The mixture A₄B₂ in a three-dimensional trap, with Gaussian forces

Four bosons A of mass 1 and two bosons B of mass 3 move in ℝ³, each with p²/2m + ½mx² (ħ = ω = 1). A pair at distance r has V = 2 exp(−r²/2.25) for AA, V = 2 exp(−r²/2.25) for AB and V = exp(−r²/2.25) for BB. E is the ground-state energy.

Bounds, including those on the pairs' levels, are rounded outwards (lower ones down, upper ones up). The gap and its percentage come from the printed numbers.

The total mass is 4 + 6 = 10. Post's identity makes H − 3/2 a sum of pair terms ½wp² + ½kr² + V, with k = mm′/10 and w = (m + m′)²/(10mm′). Bazley's projection certifies their levels.
pair | number | k | w | √(wk) | first order | level ≥
AA | 6 | 1/10 | 2/5 | 0.2000 | 0.3000 + 0.7704 | 0.6636
AB | 8 | 3/10 | 8/15 | 0.4000 | 0.6000 + 0.9951 | 1.2955
BB | 1 | 9/10 | 2/5 | 0.6000 | 0.9000 + 0.6776 | 1.5420
So E ≥ 1.5 + 6 × 0.6636 + 8 × 1.2955 + 1.5420 = 17.3876.

The internal kinetic energy of A₄ and B₂ can be reshared, since any normalized mix of pᵢ − P/N, pⱼ − P′/N′ and two species' relative momentum is conjugate to r, with P and P′ their total momenta. A share s from N bosons of total mass M gives like pairs w = 4s/M, and n unlike pairs √w = Σ√(s(N − 1)²/Mn) + √((M + M′)²/10MM′n). A gives 0.5 (was 2/5) to AA and 0.5 (was 3/5) to AB; B gives 0.28 (was 2/5) to AB and 0.72 (was 3/5) to BB (0.35 s to optimize).
pair | w, rounded down | √(wk) | first order | level ≥
AA | 0.5 × 1 ≥ 0.50000 | 0.2236 | 0.3354 + 0.7104 | 0.6891
AB | [√(0.5 × 9/32) + √(0.28 × 1/48) + √(5/96)]² ≥ 0.46184 | 0.3722 | 0.5583 + 1.0350 | 1.2707
BB | 0.72 × 2/3 ≥ 0.48000 | 0.65727 | 0.9859 + 0.6560 | 1.6073
Now E ≥ 1.5 + 6 × 0.6891 + 8 × 1.2707 + 1.6073 = 17.4075.

From above take exp(−½Σar²), with a = 0.025 for AA, 0.15 for AB and 0.72 for BB. A pair has ⟨r²⟩ = (3/2)R and ⟨exp(−r²/2.25)⟩ = (1 + R/2.25)^(−3/2), where R is its resistance in a network of conductances a. Modes within A have stiffness 4 × 0.025 + 2 × 0.15 = 0.4 and within B have stiffness 4 × 0.15 + 2 × 0.72 = 2.04. Energies are rounded up.
pair | R | (3/4)a(1/m + 1/m′) | (3/4)kR | ⟨V⟩ | all such pairs
AA | 2/0.4 ≈ 5.000 | 0.0375 | 0.3750 | 0.3458 | 4.5498
AB | (3/4)/0.4 + (1/2)/2.04 + 1/1.200 ≈ 2.9534 | 0.1500 | 0.6646 | 0.5687 | 11.0664
BB | 2/2.04 ≈ 0.9804 | 0.3600 | 0.6618 | 0.5813 | 1.6031
With the centre of mass, E ≤ 18.7193.

So 17.4075 ≤ E ≤ 18.7193. The gap 1.3118 is 18% of the trial state's Σ|⟨V⟩| = 7.21, and resharing gained little. Gaussians of the unrounded widths overshoot the reshared levels by totals of 0.6402 for AA, 0.6390 for AB and 0.0030 for BB, leaving 0.0296 for the trial state's extra kinetic energy and rounding.

Changing only AB gives:
V for AB | A's share to AB | Post | reshared | upper
−2 exp(−r²/2.25) | 0.91 | 2.154 | 2.905 | 5.895
exp(−r²/2.25) | 0.55 | 15.193 | 15.198 | 16.234
4 exp(−r²/2.25) | 0.57 | 19.805 | 19.808 | 22.716